Two coupled potential curves

A particle on the line with two internal states has H = −d²/dx² + [[V₁, C], [C, V₂]] (ħ²/2m = 1), with V₁ = x², V₂ = 4x² − x + 4 and C = 2x. Enclose its lowest energy E₀.

Bounds are rounded outwards (lower ones down, upper ones up). Gaps and percentages come from the rounded numbers as printed.

Each channel obeys −d²/dx² ≥ W′ − W² with a W of its own. So with Uᵢ = Vᵢ + Wᵢ′ − Wᵢ², H ≥ E if U₁ > E and (U₁ − E)(U₂ − E) ≥ C² everywhere.

Take W₁ = W₂ = 2x/3, and E = 1/2. Then
  U₁ − E = 5x²/9 + 1/6
  U₂ − E = 32x²/9 − x + 25/6
  (U₁ − E)(U₂ − E) − C² = 160x⁴/81 − 5x³/9 − 59x²/54 − x/6 + 25/36 = (160/81)(x² − 9x/64 − 3/8)² + (27/320)(x − 20/9)² + 1529x²/5760
so E₀ ≥ 1/2 = 0.5.

Upper bound. Put exp(−a(x − bᵢ)²/2) in channel i, with overlap exp(−a(b₁ − b₂)²/4). For a = 1, b₁ = 0 and b₂ = 1, the channels' energies are 1/2 + 1/2 = 1 and 1/2 + 2 + 7 = 19/2, and their coupling is e^(−1/4). So E₀ ≤ 21/4 − √((17/4)² + e^(−1/2)) < 0.930.

So 0.500 ≤ E₀ ≤ 0.930, a gap of 55% of the height above the lower adiabatic curve's minimum (0.784). Numerically (uncertified) E₀ ≈ 0.7838. On the same scale the lower bound misses it by 36%, and the upper by 19%.